Sums of squares for a spin-½ chain with XXZ, ZXX, XZ, ZX and X terms

Each site n ∈ ℤ has a spin ½, with Pauli matrices Xₙ, Yₙ, Zₙ, and

H = Σₙ [−XₙXₙ₊₁Zₙ₊₂ − ZₙXₙ₊₁Xₙ₊₂ − 0.5 (XₙZₙ₊₁ + ZₙXₙ₊₁) − Xₙ].

Bound the ground-state energy per site, e, by writing H as a constant plus squares.

Bounds are rounded outwards (lower ones down, upper ones up), but values after ≈ are rounded to the nearest. Gaps come from the printed numbers, unless stated otherwise.

Term by term, e ≥ −4. Anticommuting terms do better, with a term shared among its translates where that helps: (−0.5X₁Z₂ − X₂)² = 1.25, (−0.5Z₁X₂X₃ − 0.5Z₂X₃X₄ − 0.5Z₃X₄)² = 0.75 and (−(1/3)X₁X₂Z₃ − (1/3)X₂X₃Z₄ − (1/3)X₃X₄Z₅)² = 1/3, so e ≥ −√1.25 − √0.75 − √(1/3) ≥ −2.562.

A square A†A has a nonnegative mean, and a Pauli string's lies in [−1, 1]. Write ≃ for equality once summed over translates.
A = 6 − 2X₃ − Z₃ + iY₄ − 3X₃Z₄ − 3X₁X₂Z₃ − 2X₃X₄Z₅ has A†A = 64 − 24X₃ − 12Z₃ + 12Z₄ + 6X₁X₂ − 6X₃X₄ − 36X₃Z₄ + 8X₄Z₅ − 36X₁X₂Z₃ − 24X₃X₄Z₅ + 4X₃Z₄Z₅ ≃ 64 − 24X₁ − 28X₁Z₂ − 60X₁X₂Z₃ + 4X₁Z₂Z₃.
B = 6 + iY₂ − 3X₃ − Z₃ − 2Z₂X₃ − Z₃X₄ − 2Z₁X₂X₃ − 2Z₃X₄X₅ has B†B = 60 + 12Z₂ − 36X₃ − 12Z₃ + 2X₄ + 4X₅ + 12Z₁X₂ − 4X₂X₃ − 24Z₂X₃ − 12Z₃X₄ + 4X₄X₅ − 24Z₁X₂X₃ + 4Z₁Z₂X₃ − 24Z₃X₄X₅ ≃ 60 − 30X₁ − 24Z₁X₂ − 48Z₁X₂X₃ + 4Z₁Z₂X₃.
The summand of H is then ≃ (1/60) A†A + (1/50) B†B − 34/15 − (1/30) X₁Z₂ − (1/50) Z₁X₂ − (1/15) X₁Z₂Z₃ − (1/25) Z₁X₂X₃ − (2/25) Z₁Z₂X₃, so e ≥ −188/75 ≈ −2.5067, after subtracting the sizes of the leftover strings.

A better choice:
C = 10 − iY₂ − 4X₃ − 2Z₃ + 2iY₄ − 5X₃Z₄ − 5X₁X₂Z₃ − 3X₃X₄Z₅ has C†C = 184 − 80X₃ − 40Z₃ + 40Z₄ + 20X₁X₂ − 20X₃X₄ − 100X₃Z₄ + 24X₄Z₅ − 4Y₂Y₄ − 100X₁X₂Z₃ − 10X₁Z₂Z₃ − 60X₃X₄Z₅ + 12X₃Z₄Z₅ ≃ 184 − 80X₁ − 76X₁Z₂ − 4Y₁Y₃ − 160X₁X₂Z₃ + 2X₁Z₂Z₃.
D = 3 − X₁ − iY₂ − 2X₁X₂Z₃ − 2Z₁X₂X₃ has D†D = 19 − 6X₁ + 4X₂Z₃ + 8Y₁Y₃ − 12X₁X₂Z₃ − 4X₁Z₂Z₃ − 12Z₁X₂X₃ − 4Z₁Z₂X₃ ≃ 19 − 6X₁ + 4X₁Z₂ + 8Y₁Y₃ − 12X₁X₂Z₃ − 4X₁Z₂Z₃ − 12Z₁X₂X₃ − 4Z₁Z₂X₃.
E = 10 + 2iY₂ − 4X₃ − 2Z₃ − iY₄ − 5Z₂X₃ − 3Z₁X₂X₃ − 5Z₃X₄X₅ has E†E = 184 + 40Z₂ − 80X₃ − 40Z₃ + 24Z₁X₂ − 20X₂X₃ − 100Z₂X₃ + 20X₄X₅ − 4Y₂Y₄ − 60Z₁X₂X₃ + 12Z₁Z₂X₃ − 100Z₃X₄X₅ − 10Z₃Z₄X₅ ≃ 184 − 80X₁ − 76Z₁X₂ − 4Y₁Y₃ − 160Z₁X₂X₃ + 2Z₁Z₂X₃.
The summand of H is then ≃ (1/166) C†C + (1/332) D†D + (1/166) E†E − 755/332 − (3/166) X₁ − (9/166) X₁Z₂ − (7/166) Z₁X₂ + (2/83) Y₁Y₃, so e ≥ −755/332 − 3/166 − 9/166 − 7/166 − 2/83 = −801/332 ≈ −2.4127.

Matrix-product states of bond dimension χ give e ≤ −2.207 (χ = 2), −2.2287 (χ = 4) and −2.2291 (χ = 8 to 32). From its unrounded means, the best has ⟨C†C⟩ = 7.5, ⟨D†D⟩ = 4.9 and ⟨E†E⟩ = 7.5. With their weights these contribute 0.045 + 0.015 + 0.045 = 0.105 to its excess of about 0.184 over −801/332, and the leftover strings the rest. The best product state found has −2.0618, which puts the correlation energy at about 0.1673. Gaps to −2.2291 below are fractions of that.

A semidefinite program finds the best squares built from all strings, of limited length, in a window of sites, with leftover terms of H bounded by their size:

most factors | most sites spanned | window | strings | e ≥ | gap | time
1 | 1 | 4 | 13 | −3.372 | 683% | 0.01 s
1 | 1 | 12 | 37 | −3.368 | 681% | 0.02 s
2 | 2 | 4 | 40 | −2.335 | 63% | 0.02 s
2 | 2 | 10 | 112 | −2.268 | 23% | 0.3 s
2 | 3 | 6 | 100 | −2.241 | 7.1% | 0.2 s
3 | 3 | 4 | 112 | −2.299 | 42% | 0.1 s
3 | 3 | 6 | 208 | −2.2390 | 5.9% | 2 s
2 | 3 | 10 | 184 | −2.2325 | 2.0% | 2 s

So −2.2325 ≤ e ≤ −2.2291. The lower bound comes from the row (2, 3, 10), by a separate certificate that is not printed. The row (2, 3, 6) falls from −2.241 to −2.243 when the squares may not use Xₙ anywhere, −2.242 without XₙZₙ₊₁, −2.242 without ZₙXₙ₊₁, −2.242 without XₙYₙ₊₁ and −2.242 without YₙXₙ₊₁. Dropping Zₙ, Yₙ or XₙXₙ₊₁ alone widens its unrounded gap by under 6%. Other strings, which it uses no more than these, were not tested.

uncertified mean | best row's optimum | trial state
XₙXₙ₊₁Zₙ₊₂ | 0.472 | 0.466
ZₙXₙ₊₁Xₙ₊₂ | 0.472 | 0.466
XₙZₙ₊₁ | 0.507 | 0.509
ZₙXₙ₊₁ | 0.507 | 0.509
Xₙ | 0.782 | 0.788
YₙYₙ₊₂ | 0.129 | 0.123
XₙZₙ₊₁Zₙ₊₂ | 0.154 | 0.157
ZₙZₙ₊₁Xₙ₊₂ | 0.154 | 0.157